Weighted clusters for the spin-1/2 XXZ model on the J₁–J₂ face-centred cubic lattice, J = (1, 1), Δ = −0.25

Spins 1/2 sit on the infinite J₁–J₂ face-centred cubic lattice. Its 3D cell has one site (A), and A(1,0,0) is A shifted by (1,0,0) cells. Each cell's nine bonds form two symmetry classes:
class 1, J₁ = 1: A–A(1,0,0), A–A(0,1,0), A–A(0,0,1), A–A(1,−1,0), A–A(1,0,1), A–A(0,1,1) (first neighbours, making a connected net)
class 2, J₂ = 1: A–A(1,1,1), A–A(1,−1,1), A–A(1,−1,−1) (second neighbours, making separate nets)
H = Σ J (SˣᵢSˣⱼ + SʸᵢSʸⱼ + Δ SᶻᵢSᶻⱼ) counts each bond once, with Δ = −0.25 and ħ = 1. Bound the ground-state energy per site, e.

Bounds are rounded outwards (lower ones down, upper ones up), and a tiny safety margin can shift even round values. Unless stated otherwise, gaps and percentages come from the printed numbers.

Let t₁, t₂ be the means of ⟨SˣSˣ + SʸSʸ⟩ over each class and z₁, z₂ those of ⟨SᶻSᶻ⟩ over each class. Then e = 6t₁ + 3t₂ − 1.5 z₁ − 0.75 z₂. One bond splits by its total Sᶻ, with levels −0.4375, 0.5625, −0.0625. Term by term, e ≥ −9 × 0.4375 = −3.9375.

Any state bounds e from above. These repeat a unit along the given cell vectors, perhaps with commuting or disjoint gates on top, so that interval arithmetic can evaluate them on the infinite lattice.
optimized unit | repeated by | e ≤
two unentangled spins | (1,0,0) (0,1,2) (0,1,0) | −0.75 + 10⁻⁶
two spins with 18 commuting gates exp(−iθSᶻSᶻ), one a bond, in local axes | (1,0,0) (0,1,2) (0,1,0) | −0.8035
one 16-site cluster | (3,0,1) (1,−2,1) (0,2,2) | −0.7781
one 16-site cluster joined by four 4-site gates | (3,0,1) (1,−2,1) (0,2,2) | −0.7894

For Anderson's cluster bound, spread one cell's total couplings, 6 for t₁, 3 for t₂, −1.5 for z₁ and −0.75 for z₂, over the matching terms in a cluster, to make an operator W. Averaged over its symmetry copies, ⟨W⟩ = e in the ground state, so e ≥ λ for its lowest eigenvalue λ. The weights can be tuned, and other terms added with weights that cancel over equivalent places, since neither changes that average. These are six of 50 clusters tried with tuned weights, each the best trade-off of bound and simplicity in its size range, except V, picked as a weaker contrast:
I, a tetrahedron: A, A(1,0,0), A(0,−1,−1), A(1,−1,−1)
II, a triangle with four of its 34 neighbours: A, A(1,0,0), A(0,−1,−1), A(0,0,−1), A(1,−1,0), A(−1,0,0), A(0,1,1)
III, a 5-site simplex with four of its 38 neighbours: A, A(1,0,0), A(0,0,−1), A(1,−1,0), A(0,−1,−1), A(1,1,1), A(1,−1,1), A(−1,1,−1), A(−1,−1,−1)
IV, a 5-site simplex with five of its 38 neighbours: A, A(1,0,0), A(0,0,−1), A(1,−1,0), A(0,−1,−1), A(1,−1,−1), A(1,1,1), A(1,−1,1), A(−1,1,−1), A(−1,−1,−1)
V, a class-2 square with eight of its 49 neighbours: A, A(1,1,1), A(2,0,0), A(1,−1,−1), A(0,1,0), A(0,0,−1), A(1,1,0), A(1,−1,0), A(1,0,1), A(1,0,−1), A(2,−1,0), A(2,0,1)
VI, a 5-site simplex with nine of its 38 neighbours: A, A(1,0,0), A(0,0,−1), A(1,−1,0), A(0,−1,−1), A(1,−1,−1), A(0,1,0), A(0,−1,0), A(1,0,1), A(−1,0,−1), A(1,1,1), A(1,−1,1), A(−1,1,−1), A(−1,−1,−1)

The table has certified lower bounds on e, with the number of free weights in brackets. The gap is from a row's best bound to the best trial state's energy, relative to that energy's magnitude, 0.8035.
cluster | sites | bonds by class | equal weights | tuned weights | added pair terms | added four-site terms | gap | seconds
I | 4 | 4+2 | −1.3126 | none free | none free | none free | 63% | <0.1
II | 7 | 10+5 | −1.1434 | −1.0213 (12) | none free | −1.0074 (45) | 25% | 0.5
III | 9 | 12+6 | −1.1361 | −0.9908 (6) | none free | −0.9874 (9) | 23% | 1
IV | 10 | 16+7 | −1.0852 | −0.9255 (10) | −0.9233 (12) | −0.9076 (70) | 13% | 5
V | 12 | 24+12 | −1.0313 | none free | none free | none free | 28% | 0.6
VI | 14 | 36+11 | −1.0349 | −0.9088 (18) | −0.9055 (28) | not run | 13% | 22
On VI, tuned weights close 54% of the gap from −1.0349 and added pair terms 1.4%. The 10 sites of IV beat the 12 of V by 0.1237.

Number the sites of IV from 1 to 10. Each row's terms share its weight evenly.
for | terms | equal weight | mean in a ground state of that W | tuned weight
t₁ | 1–2, 1–3, 1–4, 1–5 | 1.5 | 0.071 | 2.641
t₁ | 2–3, 2–4, 3–5, 4–5 | 1.5 | −0.043 | 1.135
t₁ | 2–6, 3–6, 4–6, 5–6 | 1.5 | −0.091 | 1.97
t₁ | 2–7, 3–9, 4–8, 5–10 | 1.5 | −0.427 | 0.254
t₂ | 1–6 | 3/7 | −0.397 | 1.083
t₂ | 1–7, 1–8, 1–9, 1–10 | 12/7 | −0.110 | 0.711
t₂ | 2–5, 3–4 | 6/7 | −0.117 | 1.206
z₁ | 1–2, 1–3, 1–4, 1–5 | −0.375 | 0.008 | −0.702
z₁ | 2–3, 2–4, 3–5, 4–5 | −0.375 | 0.011 | −0.147
z₁ | 2–6, 3–6, 4–6, 5–6 | −0.375 | −0.046 | −0.431
z₁ | 2–7, 3–9, 4–8, 5–10 | −0.375 | −0.187 | −0.22
z₂ | 1–6 | −3/28 | −0.166 | −0.577
z₂ | 1–7, 1–8, 1–9, 1–10 | −3/7 | −0.029 | 0.755
z₂ | 2–5, 3–4 | −3/14 | 0.004 | −0.928
Equal weights let t₁ be −0.427 on 2–7 but 0.071 on the equivalent 1–2. Tuning gives these two terms the weights 0.064 and 0.66, and both means become −0.020 in a mixture of the tuned W's lowest states. For total Sᶻ = 0, 1, 2, 3, 4, W's lowest levels are −0.9256, −0.9256, −0.9256, −0.9255, −0.8787, and no other sector goes below the least of them. With these rounded weights, interval Cholesky factorization proves W ≥ −0.9257, so e ≥ −0.9257. The table's −0.9255 comes from a separate certificate, with the weights tuned to seven decimals.

That optimum still tells apart operators that the lattice makes equivalent. Added terms equalize the sets (a) and (b) in turn.
set | added terms | mean just before its turn | weight
(a) | SˣSˣ + SʸSʸ on 6–7, 6–8, 6–9, 6–10 | 0.272 | −0.189
(a) | SˣSˣ + SʸSʸ on 7–8, 7–9, 8–10, 9–10 | 0.284 | 0.189
(b) | Sᶻ₆Sᶻ₇, Sᶻ₆Sᶻ₈, Sᶻ₆Sᶻ₉, Sᶻ₆Sᶻ₁₀ | −0.045 | −0.156
(b) | Sᶻ₇Sᶻ₈, Sᶻ₇Sᶻ₉, Sᶻ₈Sᶻ₁₀, Sᶻ₉Sᶻ₁₀ | −0.030 | 0.156
The 14 earlier weights are now 2.614, 1.083, 2.107, 0.196, 1.188, 0.638, 1.174, −0.675, −0.134, −0.501, −0.19, −0.67, 0.819, −0.899. With this rounding, W ≥ −0.9233, so e ≥ −0.9233, a gain of 0.0024. With unrounded weights, the two steps bring 17% and 83% of the gain.

The best lower bound is the table's entry for VI with added pair terms, whose certificate isn't printed. So −0.9055 ≤ e ≤ −0.8035, which is 0.0535 to 0.1555 below the unentangled state's −0.75.
uncertified mean | optimum of cluster VI | best trial state | difference × coefficient in e
t₁ | −0.0159 | −0.0094 | 0.0390
t₂ | −0.2812 | −0.2511 | 0.0903
z₁ | 0.0016 | 0.0030 | −0.0021
z₂ | −0.0481 | −0.0144 | −0.0253
The last column adds up to 0.1019, which differs from cluster VI's gap of 0.1020 owing to rounding.

Retuning cluster IV, without added terms, at other values of Δ gives these bounds, beside its uncertified means:
Δ | e ≥ | t₁ | t₂ | z₁ | z₂
−0.85 | −1.9126 | 0.00 | 0.00 | 0.25 | 0.25
−0.65 | −1.4626 | 0.00 | 0.00 | 0.25 | 0.25
−0.45 | −1.0126 | 0.00 | 0.00 | 0.25 | 0.25
−0.05 | −0.9629 | −0.03 | −0.27 | −0.01 | −0.05
0.15 | −1.0188 | −0.04 | −0.25 | −0.03 | −0.05
0.55 | −1.1542 | −0.05 | −0.22 | −0.03 | −0.06
Used as a trial state at another Δ, the original ground state has energy e + (6z₁ + 3z₂)(Δ + 0.25), which can't be below that row's bound. Since e ≤ −0.8035, Δ = 0.55 gives 6z₁ + 3z₂ ≥ (−1.1542 + 0.8035)/0.8 ≥ −0.439 and Δ = −0.45 gives 6z₁ + 3z₂ ≤ (−1.0126 + 0.8035)/(−0.2) ≤ 1.046.